Temple's inequality for a cosh-type well in three-dimensional hyperbolic space

A particle in three-dimensional hyperbolic space of curvature −1 has H = −∇² + V with V = (1/4) cosh⁴r − 8 sech⁴r (ħ²/2m = 1), where r is the distance from a fixed point. E₀ is its lowest energy. Enclose E₀ from the mean and variance of H in simple states, with a proved bound on the next level.

Bounds are rounded outwards (lower ones down, upper ones up), and energy variances are rounded up. Gaps and percentages come from the rounded numbers as printed.

The ground state has no node, so work among radial states. Here ∇²ψ = ψ″ + 2ψ′ coth r, with weight sinh²r. Put y = sech²r ∈ (0, 1], so that y′ = −2y tanh r, tanh²r = 1 − y and V = 1/(4y²) − 8y².

Let E₁ be the next level in this sector. The Pöschl–Teller potential V₀ = −20y has levels eₙ = 1 − (3 − 2n)² for n < 3/2, and a continuum from 1. Since
  y²(V − V₀ − 8) = 1/4 − 8y² + 20y³ − 8y⁴ = (y − 1/3)²[y(44/3 − 8y) + 8/9] + (16/9)(y − 7/24)² ≥ 0
min–max gives E₁ ≥ 8.

If E₁ ≥ ρ, then (H − E₀)(H − ρ) ≥ 0, so a state of mean energy η < ρ and variance σ² gives Temple's bounds η − σ²/(ρ − η) ≤ E₀ ≤ η. Take ρ = 8.

For ψ = φ = (sech r)^(11/2), (H + 77/4)ψ = (1/(4y²) + 143y/4 − 8y²)φ. Averaging over the normalized φ², ⟨yⁿ⁺¹⟩/⟨yⁿ⟩ = (2n + 9)/(2(n + 6)), so ⟨1/y⁴⟩ = 128/7, ⟨1/y²⟩ = 16/7, ⟨1/y⟩ = 10/7, ⟨y⟩ = 3/4, ⟨y²⟩ = 33/56, ⟨y³⟩ = 429/896 and ⟨y⁴⟩ = 715/1792. Then
  (ψ, (H + 77/4)ψ) = ⟨1/(4y²) + 143y/4 − 8y²⟩ = 4/7 + 429/16 − 33/7 = 2539/112
  ‖(H + 77/4)ψ‖² = ⟨1/(16y⁴) + 143/(8y) − 4 + 20449y²/16 − 572y³ + 64y⁴⟩ = 8/7 + 715/28 − 4 + 674817/896 − 61347/224 + 715/28 = 472629/896
so η = −77/4 + 2539/112 = 383/112 and σ² = 472629/896 − (2539/112)² < 13.6. Thus E₀ ≥ 383/112 − 13.6/(8 − 383/112) > 0.45.

So 0.45 ≤ E₀ ≤ 3.42, a gap of 29% of the zero-point energy (10.1). Numerically (uncertified) E₀ ≈ 2.305. On the same scale the lower bound misses it by 18%, and the upper by 11%. Weinstein's η − σ, which is first order in σ, gives only E₀ ≥ −0.27 for this state.